Electron capture from He⁺ (n = 2) into V²²⁺ (n = 16)

An electron in ℝ³ has H = −½Δ − 23/r_A − 2/r_B in atomic units, with A and B fixed R apart. In ξ = (r_A+r_B)/R and η = (r_B−r_A)/R, the level 16uπ of VHe²⁴⁺ has axial angular momentum m = 1, no node in ξ and 14 nodes in η, and 17vπ has one more in η (the names are those of the united atom). How close do their energies E come for 30 ≤ R ≤ 45?

Bounds are rounded outwards (lower ones down, upper ones up). Percentages and the tables' bounds on the gap come from the printed numbers.

A's n = 16 parabolic state with n₁ = 0, n₂ = 14 has E ≈ −1.033 − 2/R − 672/(23R²) − 445.7/R³, and B's n = 2 state with n₂ = 0 has E ≈ −1/2 − 23/R + 69/(2R³). To order 1/R these uncertified curves meet at 21/(273/512) = 39.4, and with all their terms at 37.3. Their combinations have 14 + 0 = 14 or 15 nodes in η.

With E = −2p²/R², 2r_Ar_B(H−E) is the sum of X = −∂(ξ²−1)∂ + 1/(ξ²−1) + p²(ξ²−1) − 25Rξ on ξ > 1 and Y = −∂(1−η²)∂ + 1/(1−η²) + p²(1−η²) − 21Rη on |η| < 1. Both levels use X's lowest eigenvalue α, with Y's 15th or 16th β. Those never coincide, so 16uπ and 17vπ can't cross. As α + β grows with p and vanishes at a level, the level is above a trial energy exactly when α + β > 0 there. On Laguerre and Legendre series, X and Y are diagonal plus a sum of squares. Dropping the squares beyond a cut gives exact floors under α and β, and zeroing the coefficients beyond it gives ceilings.
At R = 36.8435 and p = 27.6326, 16uπ has α ≤ −847.517 and β ≤ 847.513, so α + β ≤ −0.004, and 17vπ has α ≥ −847.518 and β ≥ 847.520, so α + β ≥ 0.002. In Y, 763.6(1−η²) − 773.7η crests at η = −0.51 with the value 959.6, 112.1 above 16uπ's β ≈ 847.5, so the electron has to tunnel from B to A.

At 36.8435, cuts at N Laguerre and L Legendre terms give:
N | L | 16uπ | 17vπ | apart by at least | time
3 | 36 | [−1.65, −1.12] | [−1.43, −1.07] | overlap | 20 ms
3 | 39 | [−1.165, −1.124] | [−1.161, −1.109] | overlap | 20 ms
4 | 42 | [−1.1312, −1.1249] | [−1.1252, −1.1232] | overlap | 20 ms
4 | 46 | [−1.12519, −1.12500] | [−1.12511, −1.12497] | overlap | 30 ms
5 | 50 | [−1.1250161, −1.1250142] | [−1.1249897, −1.1249880] | 0.0000245 | 30 ms
6 | 50 | [−1.1250145, −1.1250143] | [−1.1249883, −1.1249881] | 0.000026 | 30 ms

From 30 to 45 the two trade places. The last column has each one's probability (uncertified) of being on B's side of the crest in Y's potential.
R | 16uπ | 17vπ | gap ≤ | on B
30 | [−1.269, −1.268] | [−1.171, −1.170] | 0.099 | >0.99, 0.01
36.84 | [−1.125066, −1.125065] | [−1.125013, −1.125012] | 5.4×10⁻⁵ | 0.93, 0.07
36.842 | [−1.125034, −1.125033] | [−1.125001, −1.125000] | 3.4×10⁻⁵ | 0.81, 0.19
36.8435 | [−1.12501438, −1.12501437] | [−1.12498812, −1.12498811] | 2.63×10⁻⁵ | 0.53, 0.47
36.845 | [−1.125001, −1.125000] | [−1.124970, −1.124969] | 3.2×10⁻⁵ | 0.22, 0.78
36.85 | [−1.124975, −1.124974] | [−1.124890, −1.124889] | 8.6×10⁻⁵ | 0.02, 0.98
45 | [−1.100, −1.099] | [−1.012, −1.011] | 0.089 | <0.01, >0.99

A table says nothing between its rows, but the product RE falls as R grows, by the virial theorem. So on a stretch [x, y] the gap is at least (y × 17vπ's floor at y − x × 16uπ's ceiling at x)/y. For instance,
on [41.9, 45], (41.9×1.107 − 45×1.012)/45 ≥ 0.0187;
on [40, 41.9], (40×1.113 − 41.9×1.05)/41.9 ≥ 0.0125;
on [38.8, 40], (38.8×1.117 − 40×1.076)/40 ≥ 0.00749;
on [36.84394, 36.84441], (36.84394×1.125009 − 36.84441×1.124978)/36.84441 ≥ 1.66×10⁻⁵;
on [36.8435, 36.84394], (36.8435×1.125014 − 36.84394×1.124984)/36.84394 ≥ 1.65×10⁻⁵;
on [36.84304, 36.8435], (36.84304×1.125019 − 36.8435×1.124989)/36.8435 ≥ 1.59×10⁻⁵;
on [36.8425, 36.84304], (36.8425×1.125026 − 36.84304×1.124993)/36.84304 ≥ 1.65×10⁻⁵;
on [32.6, 34.4], (32.6×1.206 − 34.4×1.138)/34.4 ≥ 0.00489;
on [30, 32.6], (30×1.268 − 32.6×1.149)/32.6 ≥ 0.0178.
41 stretches prove a gap of at least 1.50×10⁻⁵, 60 stretches (2.9 s) prove 2.40×10⁻⁵, and 101 stretches (6.5 s) prove 2.58×10⁻⁵. So the least gap is in [2.58×10⁻⁵, 2.63×10⁻⁵], which fixes it to 1.9%; its top end is 0.0053% of He⁺'s n = 2 binding energy.

The slopes of the two series differ by 21/R² − 58.4/R³ − 1441/R⁴ = 0.0135 at R = 36.8. With that, Landau–Zener theory (no bound) gives even odds of capture in one passage at the radial speed π(2.63×10⁻⁵)²/(2 ln 2 × 0.0135) = 1.2×10⁻⁷.